Three lower bounds compared for a quartic potential on the line

(a) A particle on the line has H = −d²/dx² + V with V = x⁴/2 + 2|x|³ − x²/4 (ħ²/2m = 1). E₀ is its lowest energy among odd states. Bound E₀ by a solvable potential, by a factorization and by Temple's inequality.
(b) As in (a), with V = x⁴/2 + 4|x|³ − x²/4.

Bounds are rounded outwards (lower ones down, upper ones up), and energy variances are rounded up. Gaps, percentages and ratios of misses come from the rounded numbers as printed.

(a) Writing ψ = xf(|x|) makes f a radial function in 3 dimensions, with ∇²f = f″ + 2f′/x and weight x². Below, x stands for |x|.

The harmonic potential V₀ = 25x²/9 has levels eₙ = (5/3)(4n + 3). Since
  V − V₀ + 18/25 = x⁴/2 + 2x³ − 109x²/36 + 18/25 = (x − 4/5)²(x²/2 + 14x/5 + 9/8) + 13x²/1800 + x/125 ≥ 0
min–max gives E₀ ≥ 5 − 18/25 = 107/25.

For real W(x), integrating ‖f′ + Wf‖² by parts gives H = A†A + U, with A = d/dx + W and U = V + div W − W², where div W = W′ + 2W/x (it is enough to treat f that vanish near x = 0). As A†A ≥ 0, E₀ ≥ inf U, and a number lies under U if the difference can be written with no negative term. With W = bx² + ax, U = (1/2 − b²)x⁴ + (2 − 2ab)x³ − (a² + 1/4)x² + 4bx + 3a, and inf U is largest near a = 1.56 and b = 0.386. For W = 3x²/8 + 25x/16,
  div W = 3x/2 + 75/16 and W² = 9x⁴/64 + 75x³/64 + 625x²/256
  U = 23x⁴/64 + 53x³/64 − 689x²/256 + 3x/2 + 75/16
  U − 14/3 = (x − 1)²(23x²/64 + 37x/24 + 1/48) + x³/192 + 3x²/256 ≥ 0
so E₀ ≥ 14/3 > 4.66.

Let E₁ be the next level in this sector. The harmonic potential V₀ = 4x² has levels eₙ = 2(4n + 3). Since
  V − V₀ + 9/5 = x⁴/2 + 2x³ − 17x²/4 + 9/5 = x(x − 1)²(x/2 + 3) + (5/4)(x − 6/5)² ≥ 0
min–max gives E₁ ≥ 14 − 9/5 = 61/5. If E₁ ≥ ρ, then (H − E₀)(H − ρ) ≥ 0, so a state of mean energy η < ρ and variance σ² gives Temple's bounds η − σ²/(ρ − η) ≤ E₀ ≤ η.

For f = (1 + 3x)φ with φ = e^(−3x), (H − 6)f = (3x⁵/2 + 13x⁴/2 + 5x³/4 − x²/4 − 45x + 21)φ. Averaging over the normalized φ², ⟨xⁿ⁺¹⟩/⟨xⁿ⟩ = (n + 3)/6, so ⟨x⟩ = 1/2, ⟨x²⟩ = 1/3, ⟨x³⟩ = 5/18, ⟨x⁴⟩ = 5/18, ⟨x⁵⟩ = 35/108, ⟨x⁶⟩ = 35/81, ⟨x⁷⟩ = 35/54, ⟨x⁸⟩ = 175/162, ⟨x⁹⟩ = 1925/972 and ⟨x¹⁰⟩ = 1925/486. Then
  ‖f‖² = ⟨9x² + 6x + 1⟩ = 3 + 3 + 1 = 7
  (f, (H − 6)f) = ⟨9x⁶/2 + 21x⁵ + 41x⁴/4 + x³/2 − 541x²/4 + 18x + 21⟩ = 35/18 + 245/36 + 205/72 + 5/36 − 541/12 + 9 + 21 = −241/72
  ‖(H − 6)f‖² = ⟨9x¹⁰/4 + 39x⁹/2 + 46x⁸ + 31x⁷/2 − 2187x⁶/16 − 4181x⁵/8 + 2569x⁴/16 + 75x³ + 4029x²/2 − 1890x + 441⟩ = 1925/216 + 25025/648 + 4025/81 + 1085/108 − 945/16 − 146335/864 + 12845/288 + 125/6 + 1343/2 − 945 + 441 = 5365/48
so η = 6 + (−241/72)/7 = 2783/504 and σ² = (5365/48)/7 − (241/504)² < 15.8. Thus E₀ ≥ 2783/504 − 15.8/(61/5 − 2783/504) > 3.15.

So 4.66 ≤ E₀ ≤ 5.53, a gap of 18% of the height above the bottom of the well (4.85). Numerically (uncertified) E₀ ≈ 4.847. On the same scale the lower bounds 4.28, 4.66 and 3.15 miss it by 12%, 3.9% and 35%, and the upper by 14%. Here the factorization comes 0.567/0.187 ≈ 3.0 times closer than the solvable potential.

(b) The harmonic potential V₀ = 49x²/9 has levels eₙ = (7/3)(4n + 3). Since
  V − V₀ + 7/5 = x⁴/2 + 4x³ − 205x²/36 + 7/5 = (x − 5/6)²(x²/2 + 29x/6 + 145/72) + 19/12960 ≥ 0
min–max gives E₀ ≥ 7 − 7/5 = 28/5.

With W = bx² + ax, U = (1/2 − b²)x⁴ + (4 − 2ab)x³ − (a² + 1/4)x² + 4bx + 3a, and inf U is largest near a = 1.99 and b = 0.501. For W = x²/2 + 2x,
  div W = 2x + 6 and W² = x⁴/4 + 2x³ + 4x²
  U = x⁴/4 + 2x³ − 17x²/4 + 2x + 6
  U − 149/25 = x⁴/4 + 2x³ − 17x²/4 + 2x + 1/25 = (x − 11/12)²(x²/4 + 59x/24 + 3/64) + 35x/1728 + 47/76800 ≥ 0
so E₀ ≥ 149/25 = 5.96.

The harmonic potential V₀ = 9x² has levels eₙ = 3(4n + 3). Since
  V − V₀ + 11/2 = x⁴/2 + 4x³ − 37x²/4 + 11/2 = x(x − 5/4)²(x/2 + 21/4) + (99/32)(x − 4/3)² + 3x/64 ≥ 0
min–max gives E₁ ≥ 21 − 11/2 = 31/2.

For f = (1 + 3x)φ with φ = e^(−3x), (H − 7)f = (3x⁵/2 + 25x⁴/2 + 13x³/4 − x²/4 − 48x + 20)φ. Averaging over the normalized φ², ⟨xⁿ⁺¹⟩/⟨xⁿ⟩ = (n + 3)/6, so ⟨x⟩ = 1/2, ⟨x²⟩ = 1/3, ⟨x³⟩ = 5/18, ⟨x⁴⟩ = 5/18, ⟨x⁵⟩ = 35/108, ⟨x⁶⟩ = 35/81, ⟨x⁷⟩ = 35/54, ⟨x⁸⟩ = 175/162, ⟨x⁹⟩ = 1925/972 and ⟨x¹⁰⟩ = 1925/486. Then
  ‖f‖² = ⟨9x² + 6x + 1⟩ = 3 + 3 + 1 = 7
  (f, (H − 7)f) = ⟨9x⁶/2 + 39x⁵ + 89x⁴/4 + 5x³/2 − 577x²/4 + 12x + 20⟩ = 35/18 + 455/36 + 445/72 + 25/36 − 577/12 + 6 + 20 = −5/8
  ‖(H − 7)f‖² = ⟨9x¹⁰/4 + 75x⁹/2 + 166x⁸ + 161x⁷/2 − 2235x⁶/16 − 9133x⁵/8 + 3009x⁴/16 + 154x³ + 2294x² − 1920x + 400⟩ = 1925/216 + 48125/648 + 14525/81 + 5635/108 − 26075/432 − 319655/864 + 5015/96 + 385/9 + 2294/3 − 960 + 400 = 79501/432
so η = 7 + (−5/8)/7 = 387/56 and σ² = (79501/432)/7 − (5/56)² < 26.3. Thus E₀ ≥ 387/56 − 26.3/(31/2 − 387/56) > 3.84.

So 5.96 ≤ E₀ ≤ 6.92, a gap of 16% of the height above the bottom of the well (6.15). Numerically (uncertified) E₀ ≈ 6.154. On the same scale the lower bounds 5.60, 5.96 and 3.84 miss it by 9.0%, 3.2% and 38%, and the upper by 12%. Here the factorization comes 0.554/0.194 ≈ 2.9 times closer than the solvable potential.